A one-dimensional cluster A₃B₂ with contact forces

The real line holds three bosons A of mass 1 and two bosons B of mass 2. H = Σpᵢ²/2mᵢ + Σgᵢⱼδ(xᵢ − xⱼ) over ten pairs (ħ = 1), where g(AA) = −1, g(AB) = −1 and g(BB) = 0. Is A₃B₂ stable, and where is the bottom E of its spectrum?

Decimal bounds, including those on the margin of stability, are rounded outwards (lower ones down, upper ones up). Percentages come from the printed bounds.

A pair of reduced mass μ has the cusp exp(−κ|x|), with κ = −μg: κ(AA) = 1 × 1/2 = 1/2, κ(AB) = 1 × 2/3 = 2/3 and κ(BB) = 0 × 1 = 0. So A₂ is bound at −½ × 1/2 × 1 = −1/4 and AB is bound at −½ × 2/3 × 1 = −1/3.

Hall–Post: the internal kinetic energy is the sum of the pairs' relative ones with weights (mᵢ + mⱼ)/7, and each weight divides that pair's energy. That gives E ≥ −3 × (1/4)/(2/7) − 6 × (1/3)/(3/7) = −175/24 ≥ −7.2917.

Barta: E is at least the least Hψ/ψ of any positive ψ. The product ψ of the ten cusps cancels every δ, and decays in each gap at the rate a = Σκ of the pairs spanning it. With vᵢ = −∂ᵢ ln ψ/mᵢ, the six orderings up to reflection have
ordering | a | v | Hψ/ψ = −Σ½mv² | probability
AAABB | 7/3, 11/3, 4, 2 | −7/3, −4/3, −1/3, 1, 1 | −49/18 − 8/9 − 1/18 − 1 − 1 = −17/3 | 0.1480
AABAB | 7/3, 11/3, 3, 2 | −7/3, −4/3, 1/3, 1, 1 | −49/18 − 8/9 − 1/9 − 1/2 − 1 = −47/9 | 0.1974
AABBA | 7/3, 11/3, 3, 7/3 | −7/3, −4/3, 1/3, 1/3, 7/3 | −49/18 − 8/9 − 1/9 − 1/9 − 49/18 = −59/9 | 0.1692
ABAAB | 7/3, 3, 3, 2 | −7/3, −1/3, 0, 1, 1 | −49/18 − 1/9 − 1/2 − 1 = −13/3 | 0.2413
ABABA | 7/3, 3, 3, 7/3 | −7/3, −1/3, 0, 1/3, 7/3 | −49/18 − 1/9 − 1/9 − 49/18 = −17/3 | 0.1034
BAAAB | 2, 3, 3, 2 | −1, −1, 0, 1, 1 | −1 − 1/2 − 1/2 − 1 = −3 | 0.1407
The least value, in AABBA, proves E ≥ −59/9 ≥ −6.5556. The probabilities go as 1/Πa, halved for ABABA and BAAAB with no separate mirror image, and averaging with their unrounded values gives E ≤ −9637/1915 ≤ −5.0323.

The v need not be a gradient. Squaring ∂ᵢ + mᵢvᵢ proves E ≥ −max Σ½mv² whenever the separation speeds of two neighbours, before and after their exchange, add up to at least −2g: 2 for AA, 2 for AB and 0 for BB. The optimum rounds to this, with v reversed and negated in mirror images.
ordering | v | Σ½mv²
AAABB | −2.26, −1.26, −0.26, 0.95, 0.95 | 5.1864
AABAB | −2.26, −1.26, 0.11, 0.9, 1.2 | 5.2047
AABBA | −2.15, −1.15, 0.32, 0.32, 2.02 | 5.2175
ABAAB | −2.23, −0.68, −0.05, 0.95, 1.33 | 5.17025
ABABA | −2.15, −0.53, 0, 0.53, 2.15 | 5.1843
BAAAB | −1.45, −1, 0, 1, 1.45 | 5.205
In AABBA, for instance, AA has 2 × 1 = 2, AB has 1.47 + 0.53 = 2 with ABABA, BB has 2 × 0 = 0 and BA has 1.7 + 0.3 = 2 with AABAB. Hence E ≥ −5.2175.

For an upper bound, let the rate in a gap depend freely on the two groups that it separates: a = 2.2 for A–A₂B₂, 2.4 for B–A₃B, 3.5 for A₂–AB₂, 3.3 for AB–A₂B and 4 for B₂–A₃.
ordering | probability, rounded to sum to 1 | v | Σ½mv² | contacts Σga
AAABB | 0.1636 | −2.2, −1.3, −0.5, 0.8, 1.2 | 5.470 | −2.2 − 3.5 − 4 = −9.7
AABAB | 0.1984 | −2.2, −1.3, 0.1, 0.9, 1.2 | 5.120 | −2.2 − 3.5 − 3.3 − 2.4 = −11.4
AABBA | 0.2164 | −2.2, −1.3, 0.1, 0.55, 2.2 | 5.998 | −2.2 − 3.5 − 2.2 = −7.9
ABAAB | 0.2104 | −2.2, −0.55, 0, 0.9, 1.2 | 4.568 | −2.2 − 3.3 − 3.3 − 2.4 = −11.2
ABABA | 0.1148 | −2.2, −0.55, 0, 0.55, 2.2 | 5.445 | −2.2 − 3.3 − 3.3 − 2.2 = −11
BAAAB | 0.0964 | −1.2, −0.9, 0, 0.9, 1.2 | 3.690 | −2.4 − 3.3 − 3.3 − 2.4 = −11.4
The unrounded entries give E ≤ −5.1260, and sums of 3, 8 and 24 such functions, with identical particles told apart and then symmetrized, give −5.1359, −5.1532 and −5.1551 (5.2 s).

Against E ≤ −5.1551, relative gaps are 41% for Hall–Post, 27% for Barta and 0.78% for the unrounded v, whose bound is −5.1954 (10 ms). Uncertified, the optimum's multipliers (and the trial state) give probability 0.237 (0.217) to AABBA, 0.195 (0.208) to ABAAB and 0.199 (0.201) to AABAB, the trial state's three likeliest orderings, while ⟨δ⟩ is 1.08 (1.07) for AA, 1.19 (1.18) for AB and 0.96 (1.02) for BB.

The same bound on the fragments gives thresholds of at least −2.9163 for B + A₃B, at least −2.4178 for A + A₂B₂, at least −1.5557 for AB + A₂B, at least −1.0140 for A₂ + AB₂ and −1 for B₂ + A₃. So A₃B₂ is stable, by at least 2.2388, or about 43% of |E|.